Where Temple's bound loses for ¹A₁′, ³E′ and ¹E′ in H₆⁴⁺ (triangle with its midpoints, R = 1.25 bohr)

Two electrons move in the continuum around fixed nuclei: H(1), H(2) and H(3) form an equilateral triangle of side 2R, and H(4), H(5) and H(6) are the midpoints of the sides opposite them, in that order, where R = 1.25. In atomic units Ĥ = h₁ + h₂ + 1/r₁₂, with h = −∇²/2 − 1/r_H(1) − 1/r_H(2) − 1/r_H(3) − 1/r_H(4) − 1/r_H(5) − 1/r_H(6). Energies omit the nuclear repulsion, 9·1/1.25 + 3·1/2.165 + 3·1/2.5 ≈ 9.786. The point group is D3h, with H(1) at (1.44, 0, 0) and H(4) at (−0.72, 0, 0) and the others placed by symmetry. In each of the sectors ¹A₁′ (totally symmetric), ³E′ (transforming like x) and ¹E′, the levels are E₀ ≤ E₁ ≤ …, with each multiplet counted once. How is a trial function's residual spread over kinetic energy, and what does weighting it gain?

Bounds are rounded outwards (lower ones and ρ down, upper ones up), and gaps and percentages come from the printed numbers. Gaps, w and w·m are rounded up, and shares of ‖r‖² down.

Certified lower bounds on the levels of h include −4.343 (1a₁′), −3.195 (1e′), −2.227 (2a₁′), −2.090 (2e′) and −1.570 (3e′). Their sums bound the levels of Ĥ, as the repulsion is positive. Bazley's projection, 1/r₁₂ ≥ (Q r₁₂ Q)⁻¹ with Q spanned by the pairs of 37 orbitals, restores part of it:

sector | some low configurations without repulsion | Bazley's E₀ ≥ | Bazley's E₁ ≥
¹A₁′ | (1a₁′)² −8.686, 1a₁′ 2a₁′ −6.570, (1e′)² −6.390 | −7.853 | −5.986
³E′ | 1a₁′ 1e′ −7.538, 1a₁′ 2e′ −6.433, 1a₁′ 3e′ −5.913 | −6.970 | −5.909
¹E′ | 1a₁′ 1e′ −7.538, 1a₁′ 2e′ −6.433, (1e′)² −6.390 | −6.742 | −5.959

For a normalized ψ of K symmetrized correlated Gaussians, λ = ⟨Ĥ⟩ is an upper bound and r = (Ĥ − λ)ψ is the residual. If λ < ρ ≤ E₁, then (Ĥ − E₀)(Ĥ − ρ) ≥ 0, which gives Temple's E₀ ≥ λ − ‖r‖²/(ρ − λ). Even with half its kinetic energy, h is certified to stay above −5.2. So with T the electrons' kinetic energy and any s > 0, Ĥ + c ≥ (T + s)/2 for c = 10.4 + s/2. Dividing the product by Ĥ + c discounts the residual's short wavelengths, and gives the weighted bound E₀ ≥ λ − μ(ρ + c)/(ρ − λ) for a certified μ ≥ 2⟨r|(T + s)⁻¹|r⟩. Both norms are rounded up far enough to cover the rounding of λ.

Both norms come from m(t) = ⟨r|exp(−tT)|r⟩, in which kinetic energies above about 1/t are damped: ‖r‖² = m(0), and μ must be at least 2∫exp(−st)m(t)dt over t > 0. That integrand is convex, so trapezoids overestimate it, and any μ ≥ Σ w·m will do. The weight w is exp(−st) times the lengths of the intervals beside t, with 2/s for the unbounded one. Each sector's first table has m for several bases, and that sum for the largest, all rounded up. Its second compares some smaller bases' gaps with their error, estimated by the height δ of their λ above the best one.

¹A₁′ has ρ = −5.986, s = 2 and c = 11.4:

t | m, K = 8 | m, K = 32 | m, K = 128 | w | w·m
0 | 0.640 | 0.195 | 0.0308 | 2.00×10⁻⁵ | 6.16×10⁻⁷
2×10⁻⁵ | not computed | not computed | 0.00274 | 0.000100 | 2.74×10⁻⁷
0.0001 | not computed | 0.0595 | 0.000962 | 0.000480 | 4.62×10⁻⁷
0.0005 | not computed | 0.0197 | 0.000309 | 0.00190 | 5.88×10⁻⁷
0.002 | 0.163 | 0.00831 | 0.000121 | 0.00947 | 1.15×10⁻⁶
0.01 | 0.0633 | 0.00271 | 3.77×10⁻⁵ | 0.0471 | 1.78×10⁻⁶
0.05 | 0.0188 | 0.000594 | 7.27×10⁻⁶ | 0.172 | 1.26×10⁻⁶
0.2 | 0.00302 | 8.51×10⁻⁵ | 8.07×10⁻⁷ | 0.637 | 5.15×10⁻⁷
1 | 0.000151 | 3.89×10⁻⁶ | 4.00×10⁻⁸ | 0.244 | 9.76×10⁻⁹

The sum is at most 6.66×10⁻⁶. With μ = 6.66×10⁻⁶ and λ = −7.8187090 the gap is 6.66×10⁻⁶·5.414/1.8327090 ≤ 0.0000197, against Temple's 0.0308/1.8327090 ≤ 0.0169. So E₀ ∈ [−7.8187287, −7.8187090].

K | λ | δ | ‖r‖² | μ | Temple gap/δ | weighted gap/δ
2 | −7.763 | 0.0557 | 1.77 | 0.114 | 18 | 6.2
4 | −7.797 | 0.0217 | 1.19 | 0.0480 | 30 | 6.6
8 | −7.8140 | 0.00471 | 0.640 | 0.0111 | 74 | 7.0
16 | −7.81760 | 0.00111 | 0.334 | 0.00273 | 164 | 7.3
32 | −7.81854 | 0.000169 | 0.195 | 0.000450 | 630 | 7.9

³E′ has ρ = −5.909, s = 2 and c = 11.4:

t | m, K = 8 | m, K = 32 | m, K = 128 | w | w·m
0 | 1.02 | 0.326 | 0.0574 | 0.000100 | 5.74×10⁻⁶
0.0001 | not computed | not computed | 0.00492 | 0.000500 | 2.46×10⁻⁶
0.0005 | not computed | 0.0767 | 0.00192 | 0.00190 | 3.65×10⁻⁶
0.002 | 0.457 | 0.0283 | 0.000682 | 0.00947 | 6.46×10⁻⁶
0.01 | 0.171 | 0.0104 | 0.000211 | 0.0471 | 9.94×10⁻⁶
0.05 | 0.0430 | 0.00224 | 4.45×10⁻⁵ | 0.172 | 7.66×10⁻⁶
0.2 | 0.00790 | 0.000284 | 5.14×10⁻⁶ | 0.637 | 3.28×10⁻⁶
1 | 0.000375 | 1.40×10⁻⁵ | 1.81×10⁻⁷ | 0.244 | 4.42×10⁻⁸

The sum is at most 3.93×10⁻⁵. With μ = 3.93×10⁻⁵ and λ = −6.961505 the gap is 3.93×10⁻⁵·5.491/1.052505 ≤ 0.000206, against Temple's 0.0574/1.052505 ≤ 0.0546. So E₀ ∈ [−6.961711, −6.961505].

K | λ | δ | ‖r‖² | μ | Temple gap/δ | weighted gap/δ
2 | −6.845 | 0.117 | 1.77 | 0.189 | 16 | 9.5
4 | −6.918 | 0.0435 | 1.59 | 0.0851 | 36 | 11
8 | −6.949 | 0.0125 | 1.02 | 0.0272 | 78 | 11
16 | −6.9579 | 0.00361 | 0.543 | 0.00834 | 143 | 12
32 | −6.96086 | 0.000645 | 0.326 | 0.00165 | 481 | 13

¹E′ has ρ = −5.959, s = 2 and c = 11.4:

t | m, K = 8 | m, K = 32 | m, K = 128 | w | w·m
0 | 1.02 | 0.377 | 0.0722 | 0.000100 | 7.22×10⁻⁶
0.0001 | not computed | not computed | 0.00735 | 0.000500 | 3.68×10⁻⁶
0.0005 | not computed | 0.123 | 0.00278 | 0.00190 | 5.29×10⁻⁶
0.002 | 0.469 | 0.0506 | 0.00102 | 0.00947 | 9.66×10⁻⁶
0.01 | 0.189 | 0.0169 | 0.000314 | 0.0471 | 1.48×10⁻⁵
0.05 | 0.0657 | 0.00410 | 7.17×10⁻⁵ | 0.172 | 1.24×10⁻⁵
0.2 | 0.0170 | 0.000623 | 9.09×10⁻⁶ | 0.637 | 5.80×10⁻⁶
1 | 0.000708 | 3.06×10⁻⁵ | 3.58×10⁻⁷ | 0.244 | 8.74×10⁻⁸

The sum is at most 5.90×10⁻⁵. With μ = 5.90×10⁻⁵ and λ = −6.703530 the gap is 5.90×10⁻⁵·5.441/0.744530 ≤ 0.000432, against Temple's 0.0722/0.744530 ≤ 0.0970. So E₀ ∈ [−6.703962, −6.703530].

K | λ | δ | ‖r‖² | μ | Temple gap/δ | weighted gap/δ
2 | −6.571 | 0.133 | 2.04 | 0.231 | 25 | 15
4 | −6.655 | 0.0485 | 1.68 | 0.0982 | 50 | 16
8 | −6.683 | 0.0205 | 1.02 | 0.0379 | 69 | 14
16 | −6.6984 | 0.00513 | 0.601 | 0.0118 | 158 | 17
32 | −6.7023 | 0.00123 | 0.377 | 0.00282 | 412 | 17

At most 2.72 m(t) of ‖r‖² can lie at kinetic energies T < 1/t, so the rest lies higher. That share is shown for the largest basis, using a lower bound on its ‖r‖². The table also gives the factors by which the error and the two norms fall as K grows, and the enclosure's width relative to the ionization energy (the ion's ground energy, from a separate trial function, less this level's upper bound: −4.342 + 7.818 = 3.476 for ¹A₁′, −4.342 + 6.961 = 2.619 for ³E′, −4.342 + 6.703 = 2.361 for ¹E′).

sector | share of ‖r‖² | K | δ falls by | μ by | ‖r‖² by | width | seconds for the largest basis
¹A₁′ | 1 − 2.72·0.00274/0.0307 ≥ 75% at T > 50000 | 8 → 32 | 28 | 25 | 3.3 | 0.00057% | 75
³E′ | 1 − 2.72·0.00492/0.0572 ≥ 76% at T > 10000 | 8 → 32 | 19 | 16 | 3.1 | 0.0079% | 70
¹E′ | 1 − 2.72·0.00735/0.0721 ≥ 72% at T > 10000 | 8 → 32 | 17 | 13 | 2.7 | 0.018% | 65